Handy–Bessis bounds for the potential −0.15x⁶ − 2.5x⁴ + x² on −2 < x < 2

A particle is held in −2 < x < 2 by hard walls, where ψ = 0. It has H = p² + V, with V = −0.15x⁶ − 2.5x⁴ + x² and ħ = 2m = 1. V has a local minimum of 0 at x = 0; local maxima of 0.0988 at x ≈ ±0.443. Bound the lowest level, E₀.

Bounds, including derived ones, are rounded outwards (lower ones down, upper ones up). Widths and widening factors come from the printed numbers, and keep two significant digits.

The lowest state has no node, so μₜ = ∫xᵗψ dx are the moments of a positive measure. For a test function h, (H − E)h = R with
  R = −h″ + (−0.15x⁶ − 2.5x⁴ + x² − E)h.
At E = E₀, ∫Rψ dx = −σh(−2) − σh(2), where σ = |ψ′| at x = 2. Taking h = xᵗ for even t gives
  −0.15μₜ₊₆ − 2.5μₜ₊₄ + μₜ₊₂ − Eμₜ − t(t − 1)μₜ₋₂ + 2σ·2ᵗ = 0
With μ₀ = 1, in terms of E, μ₂, μ₄ and μ₆,
  σ = 0.5E − 0.5μ₂ + 1.25μ₄ + 0.075μ₆
  μ₈ = (−40 + 80E − 80μ₂ − 20Eμ₂ + 220μ₄ − 38μ₆)/3
  μ₁₀ = (2000 − 3040E + 2320μ₂ + 1000Eμ₂ − 8600μ₄ − 60Eμ₄ + 2104μ₆)/9
  μ₁₂ = (−102400 + 168320E − 132320μ₂ − 51200Eμ₂ + 466600μ₄ + 3000Eμ₄ − 105752μ₆ − 180Eμ₆)/27
  μ₁₄ = (5240000 − 8452960E − 14400E² + 6616960μ₂ + 2634400Eμ₂ + 3600E²μ₂ − 23500400μ₄ − 193200Eμ₄ + 5404336μ₆ + 15840Eμ₆)/81

Their Hankel matrix must be positive, also when weighted by 4 − x². For instance,
  μ₄μ₈ − μ₆² = (−40μ₄ + 80Eμ₄ − 80μ₂μ₄ − 20Eμ₂μ₄ + 220μ₄² − 38μ₄μ₆ − 3μ₆²)/3 ≥ 0
Where that fails, some h has R > 0 and is not negative at a wall, which the integral above forbids at E₀. At E = −8,
  h = x¹⁰ − 10x⁸ + 27x⁶ − 15x⁴ + 7x² + 20.2
  h″ = 90x⁸ − 560x⁶ + 810x⁴ − 180x² + 14
  R = −0.15x¹⁶ − x¹⁴ + 21.95x¹² − 67.25x¹⁰ − 106.55x⁸ + 740.47x⁶ − 973.5x⁴ + 256.2x² + 147.6
R is positive for −2 < x < 2, with minimum 2.7 at x ≈ ±1.76. As h > 0 too, the local energy E + R/h exceeds E, and E₀ > −8 (Barta).
At E = −6.89,
  h = −x¹⁶ + 16x¹⁴ − 94.6x¹² + 278x¹⁰ − 537x⁸ + 646x⁶ − 14x⁴ + 595x² + 173.7
  h″ = −240x¹⁴ + 2912x¹² − 12487.2x¹⁰ + 25020x⁸ − 30072x⁶ + 19380x⁴ − 168x² + 1190
  R = 0.15x²² + 0.1x²⁰ − 26.81x¹⁸ + 203.91x¹⁶ − 358.81x¹⁴ − 2040.194x¹² + 12252.72x¹⁰ − 28128.18x⁸ + 32995.385x⁶ − 19315.71x⁴ + 4441.25x² + 6.793
R is positive for −2 < x < 2, with minimum 1.4 at x ≈ ±1.75. Also h > 0, so E₀ > −6.89.
At E = −6,
  h = −x¹⁰ + 10.4x⁸ − 34x⁶ + 44x⁴ − 44.9x² + 13.3
  h″ = −90x⁸ + 582.4x⁶ − 1020x⁴ + 528x² − 89.8
  R = 0.15x¹⁶ + 0.94x¹⁴ − 21.9x¹² + 82.8x¹⁰ + 15.135x⁸ − 632.145x⁶ + 1205.85x⁴ − 784.1x² + 169.6
R is positive for −2 < x < 2, with minimum 0.95 at x ≈ ±1.55. Here h(2) = 0.1, and h changes sign at x ≈ ±0.648 and just inside the walls. Kept only where h < 0, so that hR < 0, the test function is a trial state of energy below E, so E₀ < −6.
At E = −6.83,
  h = x¹⁶ − 16x¹⁴ + 93x¹² − 265x¹⁰ + 512x⁸ − 640x⁶ + 3x⁴ − 746x² − 135.9
  h″ = 240x¹⁴ − 2912x¹² + 12276x¹⁰ − 23850x⁸ + 28672x⁶ − 19200x⁴ + 36x² − 1492
  R = −0.15x²² − 0.1x²⁰ + 27.05x¹⁸ − 201.92x¹⁶ + 329.42x¹⁴ + 2098.19x¹² − 11974.4x¹⁰ + 26811.36x⁸ − 31154.815x⁶ + 18814.24x⁴ − 5267.08x² + 563.803
R is positive for −2 < x < 2, with minimum 2.1 at x ≈ ±1.59. Here h(2) = 0.1, and h changes sign just inside the walls, so E₀ < −6.83.
The table has the best bounds found as more moments are used, each with an exactly checked h. Diagonalization guides the search for E. The interval's width is relative to the first excitation energy, E₁ − E₀ ≈ 0.0123.

moments up to | largest parity block | E₀ | width | seconds
x⁶ | 2 | ≥ −45.7200 | — | 0.04
x⁸ | 3 | ≥ −31.5200 | — | 0.06
x¹⁰ | 3 | [−16.0520, 0.7500] | 1400 | 0.07
x¹² | 4 | [−9.2920, 0.3860] | 790 | 0.06
x¹⁴ | 4 | [−9.2750, −2.3270] | 560 | 0.07
x¹⁶ | 5 | [−7.5902, −6.1362] | 120 | 0.07
x²⁰ | 6 | [−7.0205, −6.7457] | 22 | 0.08
x²⁴ | 7 | [−6.8635, −6.8558] | 0.63 | 0.1
x²⁸ | 8 | [−6.86098, −6.86041] | 0.046 | 0.1
x³² | 9 | [−6.860730, −6.860696] | 0.0028 | 0.1
x⁴⁰ | 11 | [−6.860711160, −6.860711137] | 1.9×10⁻⁶ | 0.2

With moments up to x²⁰: leaving out the matrix weighted by 4 − x² widens the interval to [−7.1424, −6.7097], by a factor of 1.6.

Let E* be the lowest level for odd states. With test functions x h, and now μₜ = ∫xᵗ x ψ dx and σ = x |ψ′| at x = 2,
  R = −h″ − 2x⁻¹h′ + (−0.15x⁶ − 2.5x⁴ + x² − E)h
  −0.15μₜ₊₆ − 2.5μₜ₊₄ + μₜ₊₂ − Eμₜ − t(t + 1)μₜ₋₂ + 2σ·2ᵗ = 0
  σ = 0.5E − 0.5μ₂ + 1.25μ₄ + 0.075μ₆
  μ₈ = (−120 + 80E − 80μ₂ − 20Eμ₂ + 220μ₄ − 38μ₆)/3
  μ₁₀ = (6000 − 3040E + 1840μ₂ + 1000Eμ₂ − 8600μ₄ − 60Eμ₄ + 2104μ₆)/9
At E = −6.94,
  h = −x¹⁴ + 17x¹² − 103x¹⁰ + 287x⁸ − 481x⁶ + 568x⁴ + 36x² + 304.4
  h′ = −14x¹³ + 204x¹¹ − 1030x⁹ + 2296x⁷ − 2886x⁵ + 2272x³ + 72x
  h″ = −182x¹² + 2244x¹⁰ − 9270x⁸ + 16072x⁶ − 14430x⁴ + 6816x² + 72
  R = 0.15x²⁰ − 0.05x¹⁸ − 28.05x¹⁶ + 224.51x¹⁴ − 420.37x¹² − 1962.52x¹⁰ + 11415.38x⁸ − 23569.8x⁶ + 23418.92x⁴ − 10805.76x² + 1896.536
R is positive for −2 < x < 2, with minimum 8.0 at x ≈ ±1.74. Also h > 0, so E* > −6.94.
At E = −6.6,
  h = −x¹⁰ + 10x⁸ − 32.3x⁶ + 49x⁴ − 65.3x² + 8.5
  h′ = −10x⁹ + 80x⁷ − 193.8x⁵ + 196x³ − 130.6x
  h″ = −90x⁸ + 560x⁶ − 969x⁴ + 588x² − 130.6
  R = 0.15x¹⁶ + x¹⁴ − 21.155x¹² + 76.8x¹⁰ + 30.995x⁸ − 722.205x⁶ + 1593.45x⁴ − 1402.48x² + 447.9
R is positive for −2 < x < 2, with minimum 0.62 at x ≈ ±1.82. Here h(2) = 0.1, and h changes sign at x ≈ ±0.380 and just inside the walls, so E* < −6.6.
Moments up to x⁴⁰ put E* in [−6.8483866651, −6.8483866614], and E* − E₀ in [0.0123244719, 0.0123244986].